Weighted clusters for the spin-1/2 ring-exchange model on the plaquette square lattice, J = (0.5, 1), K = 0.05

Spins 1/2 sit on the infinite plaquette square lattice. Its 2D cell has four sites (A1 to A4), and A2(0,−1) is A2 shifted by (0,−1) cells. Each cell's eight bonds form two symmetry classes:
class 1, J₁ = 0.5: A1–A2, A1–A4, A2–A3, A3–A4 (making squares)
class 2, J₂ = 1: A1–A2(0,−1), A1–A4(−1,0), A2–A3(−1,0), A3–A4(0,1) (making squares)
H = Σ J Sᵢ·Sⱼ + K Σ R counts each bond once, with K = 0.05 and ħ = 1. Each cell has a term R on the ring A1–A2–A3–A4. It is the cyclic permutation of the four spins plus its inverse. Bound the ground-state energy per site, e.

Bounds are rounded outwards (lower ones down, upper ones up). Unless stated otherwise, gaps and percentages come from the printed numbers.

Let c₁, c₂ be the means of ⟨S·S⟩ over each class and r that of ⟨R⟩ over the rings. Then e = 0.5 c₁ + c₂ + 0.0125 r. One bond has S·S = −3/4, 1/4 at total spin 0, 1, with levels −0.375, 0.125 in class 1; −0.75, 0.25 in class 2. R lies between −2 and 2. Term by term, e ≥ −0.375 − 0.75 − (1/4) × 0.1 = −1.1500.

Any state bounds e from above. These repeat a unit along the given cell vectors, perhaps with commuting or disjoint gates on top, so that interval arithmetic can evaluate them on the infinite lattice.
optimized unit | repeated by | e ≤
four unentangled spins | (1,0) (0,1) | −0.375 + 10⁻⁶
one 16-site cluster | (2,0) (1,−2) | −0.5194
one 16-site cluster joined by three 4-site gates | (2,0) (1,−2) | −0.5272

For Anderson's cluster bound, spread one cell's total couplings, 2 for c₁, 4 for c₂ and 0.05 for r, over the matching terms in a cluster, to make an operator W. Averaged over its symmetry copies, ⟨W⟩ = 4e in the ground state, so e ≥ λ/4 for its lowest eigenvalue λ. The weights can be tuned, and other terms added with weights that cancel over equivalent places, since neither changes that average. These are five of 38 clusters tried with tuned weights, each the best trade-off of bound and simplicity in its size range, except III, picked as a weaker contrast:
I, A1 with its four neighbours and two further sites: A1, A2(0,−1), A4(−1,0), A3(−1,−1), A2, A4, A3
II, a class-1 bond with its six neighbours and two further sites: A1, A2, A3(−1,0), A4(−1,0), A3, A4, A1(0,1), A2(0,−1), A3(−1,−1), A4(−1,1)
III, a class-1 square with its eight neighbours: A1, A2, A3, A4, A1(1,0), A1(0,1), A2(1,0), A2(0,−1), A3(−1,0), A3(0,−1), A4(−1,0), A4(0,1)
IV, A1 with its four neighbours and eight further sites: A1, A2(0,−1), A4(−1,0), A3(−1,−1), A2, A4, A3, A3(−1,0), A3(0,−1), A1(1,0), A1(0,1), A2(1,−1), A4(−1,1)
V, a class-1 square with its eight neighbours and four further sites: A1, A2, A3, A4, A1(1,0), A1(0,1), A2(1,0), A2(0,−1), A3(−1,0), A3(0,−1), A4(−1,0), A4(0,1), A1(1,1), A2(1,−1), A3(−1,−1), A4(−1,1)

The table has certified lower bounds on e, with the number of free weights in brackets. The gap is from a row's best bound to the best trial state's energy, relative to 0.5303, that state's depth below the infinite-temperature energy 0.003125.
cluster | sites | bonds by class | equal weights | tuned weights | added pair terms | added four-site terms | gap | seconds
I | 7 | 4+4 | −0.6498 | −0.5807 (2) | −0.5743 (4) | none free | 8.9% | <0.1
II | 10 | 5+8 | −0.6201 | −0.5684 (6) | −0.5607 (14) | −0.5590 (110) | 6.0% | 2
III | 12 | 8+8 | −0.6105 | −0.5710 (1) | none free | none free | 8.3% | 0.3
IV | 13 | 6+12 | −0.5816 | −0.5619 (7) | −0.5553 (28) | not run | 5.3% | 2
V | 16 | 8+16 | −0.5736 | −0.5574 (2) | −0.5543 (6) | not run | 5.1% | 16
On V, tuned weights close 35% of the gap from −0.5736 and added pair terms 6.7%. The 10 sites of II beat the 12 of III by 0.012.

Number the sites of V from 1 to 16. Each row's terms share its weight evenly.
for | terms | equal weight | mean in a ground state of that W | tuned weight
c₁ | 1–2, 1–4, 2–3, 3–4 | 1 | −0.274 | 1.8
c₁ | 5–7, 6–12, 8–10, 9–11 | 1 | −0.299 | 0.2
c₂ | 1–8, 1–11, 2–6, 2–9, 3–7, 3–12, 4–5, 4–10 | 2 | −0.394 | 3.4
c₂ | 5–14, 6–16, 7–13, 8–15, 9–16, 10–14, 11–15, 12–13 | 2 | −0.463 | 0.6
r | 1–2–3–4 | 0.05 | −0.113 | 0.05
Equal weights let c₂ be −0.463 on 5–14 but −0.394 on the equivalent 1–8. Tuning gives these two terms the weights 0.075 and 0.43, and both means become −0.442 in a mixture of the tuned W's lowest states. For total Sᶻ = 0, 1, 2, 3, 4, W's lowest levels are −2.2297, −2.1814, −2.1016, −1.9737, −1.7911, and no other sector goes below the least of them. With these rounded weights, interval Cholesky factorization proves W ≥ −2.2298, so e ≥ −0.5575. The table's −0.5574 comes from a separate certificate, with the weights tuned to seven decimals.

That optimum still tells apart operators that the lattice makes equivalent. Added terms equalize the sets (a) and (b) in turn, each the best of up to four tried, using two of the four further free weights.
set | added terms | mean just before its turn | weight
(a) | S·S on 1–15, 2–16, 3–13, 4–14 | 0.236 | −0.99
(a) | S·S on 5–10, 6–9, 7–12, 8–11 | 0.248 | 0.99
(b) | S·S on 1–5, 1–6, 2–7, 2–8, 3–9, 3–10, 4–11, 4–12 | 0.167 | −0.67
(b) | S·S on 5–13, 6–13, 7–14, 8–14, 9–15, 10–15, 11–16, 12–16 | 0.170 | 0.67
The five earlier weights are now 1.7, 0.3, 3.81, 0.19, 0.05. With this rounding, W ≥ −2.2172, so e ≥ −0.5543, a gain of 0.0032. With unrounded weights, the two steps bring 88% and 12% of the gain.

So −0.5543 ≤ e ≤ −0.5272, which is 0.1522 to 0.1793 below the unentangled state's −0.375. Diagonalizing 20 sites with periods (2,−1) (1,2) gives an uncertified −0.5464.
uncertified mean | optimum of cluster V | best trial state | difference × coefficient in e
c₁ | −0.2170 | −0.1784 | 0.0193
c₂ | −0.4445 | −0.4374 | 0.0071
r | −0.0967 | −0.0532 | 0.0005
The last column adds up to 0.0269, which differs from cluster V's gap of 0.0271 owing to rounding.

Retuning cluster IV, without added terms, at other values of K gives these bounds, beside its uncertified means:
K | e ≥ | c₁ | c₂ | r
−0.55 | −0.6662 | −0.35 | −0.32 | 1.27
−0.35 | −0.6100 | −0.32 | −0.37 | 0.96
−0.15 | −0.5725 | −0.28 | −0.41 | 0.51
0.25 | −0.5830 | −0.23 | −0.43 | −0.69
0.45 | −0.6279 | −0.23 | −0.39 | −1.08
0.85 | −0.7615 | −0.24 | −0.31 | −1.55
Used as a trial state at another K, the original ground state has energy e + (0.25 r)(K − 0.05), which can't be below that row's bound. Since e ≤ −0.5272, K = 0.45 gives r ≥ (−0.6279 + 0.5272)/0.1 ≥ −1.007 and K = −0.35 gives r ≤ (−0.6100 + 0.5272)/(−0.1) ≤ 0.828.